Grand potential of free fermions on the stacked Lieb lattice with two types of bond at T = 1

The infinite stacked Lieb lattice has sites A, B and C in each cell (r₁,r₂,r₃). With a bare letter meaning cell 0, the bonds of type 1 are the translates of A–A(0,0,1), A–B, A–B(−1,0,0), A–C and A–C(0,−1,0); those of type 2 are the translates of B–B(0,0,1) and C–C(0,0,1). Spinless fermions hop with the one-particle matrix h, whose elements are −2 on type 1 and −1 on type 2, with site energies 1 on A and −1 on B, C measured from the chemical potential. With Boltzmann's constant 1, bound W = −1/6 − T ln 2 − Ω, where Ω is the grand potential per site.

Bounds are rounded outwards (lower ones down, upper ones up), and the gaps between them come from the printed numbers. The factor by which the site weights grow is rounded up to a multiple of 1/2.

Over h's eigenvalues ε, Ω = ⟨ε⟩/2 − T⟨ln 2cosh(ε/2T)⟩. So W is the mean of g(x) = ln cosh((1/2)√x) over the spectrum of x = h². As a sum of T ln(1 + x/ν²) over Matsubara frequencies ν, g has derivatives of alternating sign. The absolute entries of h map the site weights (5, 3, 3) to (49, 29, 29), at most 10 times as much, so x ≤ 100.

Summing the squares in a row of hᵏ gives the diagonal of h²ᵏ.
At A, h²: 6×2² + 1² = 25; h⁴: 25² + 8×6² + 8×4² = 1041; h⁶: 2×110² + 4×70² + 41² + 8×20² + 8×14² + 2×12² + 14×8² + 4×4² + 8×2² = 51529; h⁸: 1041² + 2×360² + 8×342² + 4×272² + 2×232² + 8×68² + 24×48² + 14×32² + 8×30² + 4×24² + 6×16² + 8×12² = 2800993.
At B and C, h²: 2×2² + 3×1² = 11; h⁴: 11² + 4×6² + 6×4² + 2×2² + 2×1² = 371; h⁶: 2×70² + 2×38² + 12×16² + 15² + 4×14² + 6×8² + 6×4² + 2×3² + 4×2² + 2×1² = 17285; h⁸: 371² + 4×342² + 6×192² + 2×98² + 14×48² + 12×44² + 2×32² + 4×30² + 2×24² + 26×16² + 4×12² + 2×4² + 2×1² = 915443.

For k = 0, 1, …, the moments mₖ = ⟨xᵏ⟩ begin 1, 47/3, 1783/3, 86099/3, 4631879/3, 88739369, 16041679723/3, 334130196341. The means of (100 − x)xᵏ begin 253/3, 2917/3, 92201/3, 1326007, 196969793/3, 10580130977/3.

A Gauss, Radau or Lobatto rule replaces the spectrum by a few weighted nodes with the same moments up to order K, fixing none, one or both ends of x's range as nodes. The others are the roots of a polynomial that is orthogonal under the weight which vanishes at those ends. The rule integrates a Hermite interpolant of g, whose remainder has one sign, so rules with a node at 0 give lower bounds and the others upper bounds.
K = 1: Lobatto gives (253/300) g(0) + (47/300) g(100), so W ≥ 0.674.
   Gauss gives g(47/3), so W ≤ 1.305.
K = 2: Radau gives 0.5870 g(0) + 0.4130 g(1783/47), so W ≥ 0.986.
   Radau gives 0.95324 g(2917/253) + 0.04676 g(100) ≈ 0.9891 + 0.2014, so W ≤ 1.191.
K = 3: Lobatto gives 0.5357 g(0) + 0.4498 g(31.61) + 0.01450 g(100) ≈ 0 + 0.954 + 0.062, so W ≥ 1.016.
   Gauss, from the roots of 785x² − 43624x + 216891, gives 0.77215 g(5.5202) + 0.22785 g(50.052) ≈ 0.4422 + 0.6482, so W ≤ 1.091.
K = 4: Radau, from the roots of 216891x² − 16045949x + 211400614, gives 0.4206 g(0) + 0.4350 g(17.15) + 0.1444 g(56.83) ≈ 0 + 0.606 + 0.444, so W ≥ 1.050.
   Radau, from the roots of x² − 49.77x + 209.4, gives 0.7339 g(4.640) + 0.26153 g(45.130) + 0.004587 g(100) ≈ 0.3623 + 0.6975 + 0.0198, so W ≤ 1.080.
K = 5: Lobatto, from the roots of x² − 66.965x + 752.90, gives 0.3867 g(0) + 0.4356 g(14.29) + 0.1760 g(52.67) + 0.001715 g(100) ≈ 0 + 0.531 + 0.517 + 0.007, so W ≥ 1.055.
   Gauss, from the roots of 995369x³ − 95500831x² + 2185076322x − 6040293664, gives 0.64497 g(3.1959) + 0.2676 g(30.51) + 0.08742 g(62.24) ≈ 0.2292 + 0.5546 + 0.2843, so W ≤ 1.069.

Gaps are relative to the last row's midpoint, W ≈ 1.06, and some odd K are skipped.
K | W ≥ | W ≤ | gap/W
6 | 1.0608 | 1.0663 | 0.52%
7 | 1.0616 | 1.0641 | 0.24%
8 | 1.0625 | 1.0637 | 0.11%
10 | 1.06291 | 1.06315 | 0.023%
12 | 1.062995 | 1.063045 | 0.0047%
14 | 1.063012 | 1.063024 | 0.0011%
These rules and 14 exact moments took 0.3 s. The high-temperature series begins with about 1.958 − 3.095 + 9.965 − 40.69 ≈ −31.86, with growing terms. Over a range of T, K = 8 gives:
T | W ≥ | W ≤
4 | 0.449015 | 0.449016
2 | 0.752458 | 0.752465
1 | 1.0625 | 1.0637
1/2 | 1.288 | 1.304
1/4 | 1.415 | 1.462

The derivatives of ½√x tanh(√x/2T) and of √x alternate too. At K = 14, the first gives the energy −1.63234 ≤ ⟨H − μN⟩ ≤ −1.63222 per site, hence for the entropy s = (⟨H − μN⟩ − Ω)/T, 0.29048 ≤ s ≤ 0.29062. The second gives −1.781 ≤ Ω ≤ −1.743 at T = 0.